Two-orbital bosons with pair exchange on the plane of coupled ladders at filling 1

Each site of the infinite plane of coupled ladders (a square lattice whose horizontal bonds are, column by column, rungs and links) holds any number of bosons a and b, with n = n_a + n_b. A site has 2 leg bonds, 1 rung bond and 1 link bond.
H = −Σ_leg K_ij − 2 Σ_rung K_ij − ½ Σ_link K_ij + Σ u_i, with K_ij = a_i†a_j + b_i†b_j + h.c. and u = 1.65n(n − 1) − 0.15(a†² + b†²)(a² + b²).
Bound e, the lowest energy per site at mean density ⟨n⟩ = 1.

Bounds and percentage ranges are rounded outwards (lower ends down, upper ends up). Gaps and other percentages come from the printed numbers.

Anderson's bound writes H as a sum of overlapping cluster Hamiltonians h, each at least its lowest level. A chemical potential handles the density: replacing u by v = u + 2n shifts e by 2. Each h conserves N = Σ n, so small N can be diagonalized (levels at or near the minimum are rounded down, to certified floors). For the tail of large N, h is bounded by a sum of one-site floors, since ±K_ij ≤ n_i + n_j, and (a†² + b†²)(a² + b²) ≤ n² gives u ≥ −1.65n + (3/2)n².
A leg bond has h = −K₁₂ + (2/9)(v₁ + v₂). On |b, b⟩, |a, b⟩, |a, a⟩, |b², 0⟩, |ab, 0⟩, |a², 0⟩ (symmetrized) it is [8/9, 0, 0, −2, 0, 0; 0, 8/9, 0, 0, −2, 0; 0, 0, 8/9, 0, 0, −2; −2, 0, 0, 14/9, 0, −1/15; 0, −2, 0, 0, 73/45, 0; 0, 0, −2, −1/15, 0, 14/9]. For N = 0…4 the lowest levels are 0, −0.556, −0.8335, −0.767, −0.408. For whole n the floor is (1/3)n² − (83/90)n ≥ 0.7n − 86/45 on each end, so h ≥ 0.7N − 172/45, which is at least −0.3223 from N = 5 on.
A rung bond has 2 times the h of a leg bond.
A link bond has 1/2 times the h of a leg bond.
So e ≥ −2 − 0.8335 + 1/2 × (−1.667) + 1/2 × (−0.4168) ≥ −3.876.

Trial states bound e from above. The best Gutzwiller product of one-site states that was found has probabilities P(0), P(1), … ≈ 0.290, 0.465, 0.205, 0.037, 0.003, <0.001, … with a condensate amplitude of 0.98. From its unrounded amplitudes, on-site energy 1.006 and hopping −4.302 give e ≤ −3.296. Products of clusters of 2 sites, holding all the rung bonds, give −3.326.

In the table, a cluster's bonds first have equal weights within a class, each with its share of its ends. Then each u, n and bond gets its own weight. The chemical potential is optimized for every entry. Sectors up to the listed N (lower for a row's smaller clusters) are certified one by one, on symmetric states, which hold the lowest level by Perron–Frobenius. Gaps from the reweighted bounds to −3.326 are relative to T = 4.30, the size of the hopping energy in the cluster product.
clusters | sites | N ≤ | states in the largest sector | e ≥ (equal) | e ≥ (reweighted) | gap | seconds
bonds | 2, 2, 2 | 18 | 670 | −3.876 | −3.876 | 13% | 1
pairs of adjacent bonds of one class + rung bonds + link bonds | 3, 2, 2 | 8 | 671 | −3.778 | −3.747 | 9.8% | 0.3
4-rings | 4, 4 | 10 | 4904 | −3.584 | −3.576 | 5.8% | 1

Once averaged over the lattice's symmetries, a state has the same ⟨n⟩, ⟨u⟩ and ⟨K⟩ throughout each class, and reweighting exploits that. The optimum of the equally weighted 4-rings has these uncertified averages:
part | averages | its best share of the class's u or K
α: 4 sites of degree 2 | ⟨n⟩ = 1.00, ⟨u⟩ = 0.791 | 0.80
2 leg bonds α–α | ⟨K⟩ = 1.91 | 0.80
2 rung bonds α–α | ⟨K⟩ = 1.96 | 1.00
β: 4 sites of degree 2 | ⟨n⟩ = 1.00, ⟨u⟩ = 0.795 | 0.20
2 leg bonds β–β | ⟨K⟩ = 1.96 | 0.20
2 link bonds β–β | ⟨K⟩ = 1.91 | 1.00
After reweighting, ⟨u⟩ = 0.799 on sites, ⟨K⟩ = 1.94 on leg bonds, ⟨K⟩ = 1.95 on rung bonds and ⟨K⟩ = 1.95 on link bonds. Leaving the weights of n, of u or of the bonds unoptimized gives −3.578, −3.581 or −3.584. With all weights free, also making equivalent sites agree on every P(n) up to n = 4 adds nothing visible. Thus −3.576 ≤ e ≤ −3.326, and the Gutzwiller bound is too high by 0.69% to 6.6% of T.

With the hopping scaled by s, using reweighted 4-rings:
s | e ≥ | Gutzwiller e ≤
1/4 | −0.466 | −0.289
1/2 | −1.433 | −1.206
3/4 | −2.491 | −2.232
5/4 | −4.675 | −4.379
3/2 | −5.782 | −5.473
2 | −8.006 | −7.680
As e is concave in s, the true hopping energy at s = 1 is at least (−8.006 + 3.326)/1 = −4.68 and at most (−3.326 + 0.466)/0.75 < −3.813.